Three strictly correlated electrons in a nanocrystal of 16 cubes

In continuous space, the density ρ is constant on unit cubes, listed with their lowest corners: A (1,1,0) 0.2, B (0,0,1) 0.2, C (1,0,1) 0.2, D (2,0,1) 0.15, E (0,1,1) 0.2, F (1,1,1) 0.45, G (2,1,1) 0.2, H (3,1,1) 0.15, J (0,2,1) 0.15, K (1,2,1) 0.2, L (2,2,1) 0.15, M (3,2,1) 0.1, P (1,0,2) 0.15, Q (1,1,2) 0.2, R (0,2,2) 0.15, Y (1,2,2) 0.15. Pairs at distance d repel with w = 1/d. V is the least mean repulsion of any plan, a joint distribution of the 3 positions with density ρ.

Bounds on V are rounded outwards (lower ones down, upper ones up). Gaps come from the printed numbers.

With ∫rρ = (4.8, 4.7, 4.95) and ∫r²ρ = 28.50, the mean d² of a pair is at most (28.50 − 69.63/3) = 5.29, which would need a fixed centre of mass. As w is falling and convex in d², V ≥ 1.304.

A plan on cell centres becomes a continuous one, with the same distances, when all particles slide together across their cells. This one gives V ≤ 1.627:
probability | cells | d² | repulsion, rounded
0.05 | ACY | 2, 5, 5 | 0.707 + 0.447 + 0.447 = 1.601
0.05 | AKP | 2, 5, 5 | 0.707 + 0.447 + 0.447 = 1.601
0.025 | AMQ | 6, 4, 6 | 0.408 + 0.500 + 0.408 = 1.316
0.075 | APY | 5, 5, 4 | 0.447 + 0.447 + 0.500 = 1.394
0.05 | BFL | 2, 8, 2 | 0.707 + 0.354 + 0.707 = 1.768
0.075 | BFM | 2, 13, 5 | 0.707 + 0.277 + 0.447 = 1.431
0.075 | BGK | 5, 5, 2 | 0.447 + 0.447 + 0.707 = 1.601
0.075 | CEL | 2, 5, 5 | 0.707 + 0.447 + 0.447 = 1.601
0.075 | CKQ | 4, 2, 2 | 0.500 + 0.707 + 0.707 = 1.914
0.15 | DFR | 2, 9, 3 | 0.707 + 0.333 + 0.577 = 1.617
0.1 | EGQ | 4, 2, 2 | 0.500 + 0.707 + 0.707 = 1.914
0.025 | EGY | 4, 3, 3 | 0.500 + 0.577 + 0.577 = 1.654
0.15 | FHJ | 4, 2, 10 | 0.500 + 0.707 + 0.316 = 1.523
0.025 | FLP | 2, 2, 6 | 0.707 + 0.707 + 0.408 = 1.822

For a lower bound, take any plan and round each coordinate up or down at random, independently and without bias, to a mesh of spacing h. That adds a variance of h²/6 on average, so if w″ ≤ κ the repulsion rises by at most κh²/6 for each pair and axis, or 3κh²/2 in all. Lowering 1/d to (3c² − d²)/(2c³) for d < c makes κ = 2/c³. Whatever the plan, each cell's weight goes equally to its corners, giving node occupations m. So for any potential u on the nodes, the rounded plan costs at least the mesh bound, Σmu + min(repulsion − Σu), minimized over all their configurations. For h = 1 and c = 2.4, with an optimal u rounded:
y = 1, z = 0, x = 1, 2: m = 0.025, 0.025; u = 0.234, 0.244
y = 2, z = 0, x = 1, 2: m = 0.025, 0.025; u = 0.242, 0.254
y = 0, z = 1, x = 0, 1, 2, 3: m = 0.025, 0.05, 0.04375, 0.01875; u = 0.084, 0.234, 0.249, 0.118
y = 1, z = 1, x = 0, 1, 2, 3, 4: m = 0.05, 0.15625, 0.15, 0.0625, 0.01875; u = 0.234, 0.415, 0.432, 0.268, 0.05
y = 2, z = 1, x = 0, 1, 2, 3, 4: m = 0.04375, 0.15, 0.15, 0.075, 0.03125; u = 0.245, 0.428, 0.445, 0.279, 0.05
y = 3, z = 1, x = 0, 1, 2, 3, 4: m = 0.01875, 0.04375, 0.04375, 0.03125, 0.0125; u = 0.107, 0.257, 0.278, 0.153, 0
y = 0, z = 2, x = 0, 1, 2, 3: m = 0.025, 0.06875, 0.0625, 0.01875; u = 0.097, 0.253, 0.271, 0.131
y = 1, z = 2, x = 0, 1, 2, 3, 4: m = 0.05, 0.175, 0.16875, 0.0625, 0.01875; u = 0.252, 0.44, 0.462, 0.285, 0.054
y = 2, z = 2, x = 0, 1, 2, 3, 4: m = 0.0625, 0.1875, 0.16875, 0.075, 0.03125; u = 0.266, 0.457, 0.474, 0.3, 0.056
y = 3, z = 2, x = 0, 1, 2, 3, 4: m = 0.0375, 0.08125, 0.0625, 0.03125, 0.0125; u = 0.122, 0.282, 0.299, 0.162, 0.004
y = 0, z = 3, x = 1, 2: m = 0.01875, 0.01875; u = 0.143, 0.143
y = 1, z = 3, x = 1, 2: m = 0.04375, 0.04375; u = 0.276, 0.289
y = 2, z = 3, x = 0, 1, 2: m = 0.01875, 0.0625, 0.04375; u = 0.14, 0.288, 0.305
y = 3, z = 3, x = 0, 1, 2: m = 0.01875, 0.0375, 0.01875; u = 0.053, 0.168, 0.169
Rounded down, Σmu is 0.9625 and the minimum is 0.2586, with particles at (2, 2, 1), (2, 2, 1) and (1, 0, 3).

Finer meshes, with upper bounds from sliding plans across cells of side h (the best of which stands for V in gap/V), give
h | nodes | c | mesh bound | 3κh²/2, rounded up | V ≥ | V ≤ | gap/V | time
1 | 52 | 2.4 | 1.221 | 0.218 | 1.003 | 1.627 | 43% | 0.03 s
1/2 | 249 | 2.1 | 1.339 | 0.081 | 1.258 | 1.463 | 14% | 1 s
None of these lower bounds beats the first one, from the moments.

Averages over the finest plan (uncertified):
one electron in | the others' centre | nearest neighbour
A, around (1.5, 1.5, 0.5) | (1.6, 1.6, 2.1) | 1.8
B, around (0.5, 0.5, 1.5) | (1.9, 1.9, 1.7) | 1.9
C, around (1.5, 0.5, 1.5) | (1.7, 2.1, 1.7) | 1.7
D, around (2.5, 0.5, 1.5) | (1.3, 1.9, 1.7) | 1.9
E, around (0.5, 1.5, 1.5) | (2.2, 1.6, 1.6) | 1.8
F, around (1.5, 1.5, 1.5) | (1.8, 1.7, 1.8) | 1.7
G, around (2.5, 1.5, 1.5) | (0.9, 1.6, 1.8) | 1.8
H, around (3.5, 1.5, 1.5) | (1.1, 1.5, 1.7) | 2.2
J, around (0.5, 2.5, 1.5) | (2.0, 1.3, 1.7) | 1.9
K, around (1.5, 2.5, 1.5) | (1.7, 0.9, 1.7) | 1.8
L, around (2.5, 2.5, 1.5) | (1.2, 1.2, 1.7) | 1.9
M, around (3.5, 2.5, 1.5) | (1.1, 1.4, 1.6) | 2.3
P, around (1.5, 0.5, 2.5) | (1.5, 2.0, 1.4) | 1.9
Q, around (1.5, 1.5, 2.5) | (1.6, 1.6, 1.2) | 1.7
R, around (0.5, 2.5, 2.5) | (1.9, 1.4, 1.4) | 2.0
Y, around (1.5, 2.5, 2.5) | (1.5, 1.0, 1.4) | 1.9